How a potential on C3 polarizes the rest of furfural

Furfural, C₅H₄O₂, has the SMILES O=Cc1ccco1, whose order numbers its heavy atoms. It is held planar, with these (y, z) in Å: O1 (0.30, 2.90), C2 (−0.52, 2.00), C3 (−0.17, 0.59), C4 (1.03, −0.08), C5 (0.72, −1.47), C6 (−0.64, −1.55), O7 (−1.20, −0.32). Hydrogens lie on the outer bisectors, with C–H = 1.09 Å. Ĥ is the Coulomb Hamiltonian of 8 π electrons (42 more are frozen) in 7 orbitals: π₁² π₂² π₃² π₄² of Hartree–Fock (RHF) in cc-pVDZ, and the 3 virtual π combinations closest to the STO-3G space. Its rounded integrals define a finite-basis problem, not the continuum one. Energies are in Eh, with totals counted from E(RHF) = −341.377 Eh. The Fock levels are π₁ −0.659 (58% on O7), π₂ −0.530 (55% on O1), π₃ −0.415 (36% on C5), π₄ −0.335 (35% on C3), π₅ 0.156 (25% on C2), π₆ 0.291 (33% on C5) and π₇ 0.376 (28% each on C3 and C4). Percentages are uncertified weights of orbitals on atoms and, below, of vectors in excitations i → a of the RHF determinant (only the largest are listed).

ψ is the lowest of 490 ¹A′ states (in Cs), with energy E₀. Let O_b be the number of π electrons on atom b, in Löwdin-orthogonalized projections of the valence STO-3G functions. Adding −εO_a to Ĥ, where a is C3, changes ⟨O_b⟩ by εR_b to first order. Bound R_b, first when b is C5. Bounds are rounded outwards. Widths are taken from the printed bounds; other table entries, intermediate steps and diagnostics use unrounded values.

As an exception, the self-response's ratio to the uncoupled one comes from the printed numbers. Its range is rounded outwards.

R_b = 2⟨f|K⁻¹|g⟩, where K = Ĥ − E₀, and f and g are the parts of O_aψ and O_bψ orthogonal to ψ. An untimed diagonalization, then verified, supplies ψ and the gap in K ⪰ Δ for each symmetry in which f has a part:
symmetry | states | lowest state | Δ | f consists of | ‖f‖ | ‖g‖ | ⟨f, g⟩
¹A′ | 489 | 25% π₃ → π₅ | 0.292 | 36% π₄ → π₇ and 19% π₁ → π₇ | 0.6103 | 0.6055 | 0.0052

For any x and y, with residuals r = f − Kx and s = g − Ky, J = ⟨f, y⟩ + ⟨x, s⟩ is off by ⟨r|K⁻¹|s⟩. As ‖2K⁻¹ − 1/Δ‖ ≤ 1/Δ, R_b lies in 2J + (⟨r, s⟩ ± ‖r‖‖s‖)/Δ (Barnsley–Robinson). With x = y = 0 this is (0.005186 ± 0.6103×0.6055)/0.292 ≈ [−1.25, 1.29]. Taking x = f/ω, with f's mean excitation energy ω = 0.553, and y likewise, gives 0.0428 + (0.006364 ± 0.1674×0.1049)/0.292 ≈ [0.00, 0.13]. Later rows make J stationary in larger spaces: the span of O_cψ over all atoms c, or excitations of the determinant. Widths are relative to the uncertified R_b = 0.0716.
x and y | dimension | ms | 2J | centre shift | ± | R_b | relative width | R_a
x = y = 0 | 0 | 1 | 0 | 0.018 | 1.266 | [−1.25, 1.29] | 3550% | [0.00, 2.56]
x ∝ f, y ∝ g | 1 | 1 | 0.043 | 0.022 | 0.06 | [0.00, 0.13] | 182% | [1.34, 1.55]
span of all O_cψ | 6 | 2 | 0.042 | 0.029 | 0.054 | [0.01, 0.13] | 168% | [1.38, 1.55]
singles | 12 | 2 | 0.087 | −0.039 | 0.529 | [−0.49, 0.58] | 1490% | [1.17, 2.26]
up to doubles | 90 | 3 | 0.073 | −0.004 | 0.433 | [−0.37, 0.51] | 1230% | [1.26, 2.13]
up to triples | 254 | 3 | 0.0728 | −0.0059 | 0.0351 | [0.031, 0.103] | 101% | [1.444, 1.521]
up to quadruples | 419 | 6 | 0.0723 | −0.0027 | 0.0152 | [0.054, 0.085] | 43% | [1.452, 1.481]
up to quintuples | 479 | 7 | 0.0716 | −0.000026 | 0.000272 | [0.07130, 0.07185] | 0.77% | [1.45614, 1.45682]

2J is no bound off the diagonal: it is too high in the row 'singles' and too low in 'x ∝ f, y ∝ g'. The 6 vectors made from the correlated ψ give an interval 7.3 times narrower than the 90 excitations of the determinant.

For all atoms, beside the uncertified sum over uncoupled RHF orbitals:
b | bonds from C3 | ⟨f, g⟩ | uncoupled | x ∝ f, y ∝ g | span of all O_cψ | up to quintuples | first of all the trial spaces to fix the sign
C3 | 0 | 0.3725 | 1.381 | [1.34, 1.55] | [1.38, 1.55] | [1.45614, 1.45682] | x ∝ f, y ∝ g
C2 | 1 | −0.0580 | −0.084 | [−0.26, −0.11] | [−0.25, −0.12] | [−0.18384, −0.18295] | x ∝ f, y ∝ g
C4 | 1 | −0.2151 | −0.889 | [−0.94, −0.77] | [−0.94, −0.80] | [−0.86125, −0.86075] | x ∝ f, y ∝ g
O7 | 1 | −0.0838 | −0.125 | [−0.39, −0.23] | [−0.38, −0.24] | [−0.3130, −0.3118] | x ∝ f, y ∝ g
O1 | 2 | 0.0040 | 0.012 | [−0.01, 0.15] | [0.03, 0.15] | [0.0864, 0.0876] | span of all O_cψ
C5 | 2 | 0.0052 | −0.001 | [0.00, 0.13] | [0.01, 0.13] | [0.07130, 0.07185] | span of all O_cψ
C6 | 2 | −0.0248 | −0.294 | [−0.33, −0.14] | [−0.34, −0.18] | [−0.25864, −0.25790] | x ∝ f, y ∝ g

Alternation of the sign with the number of bonds provably fails at C6. By the best bounds on R_a, the self-response is 1.05 to 1.06 times the uncoupled one.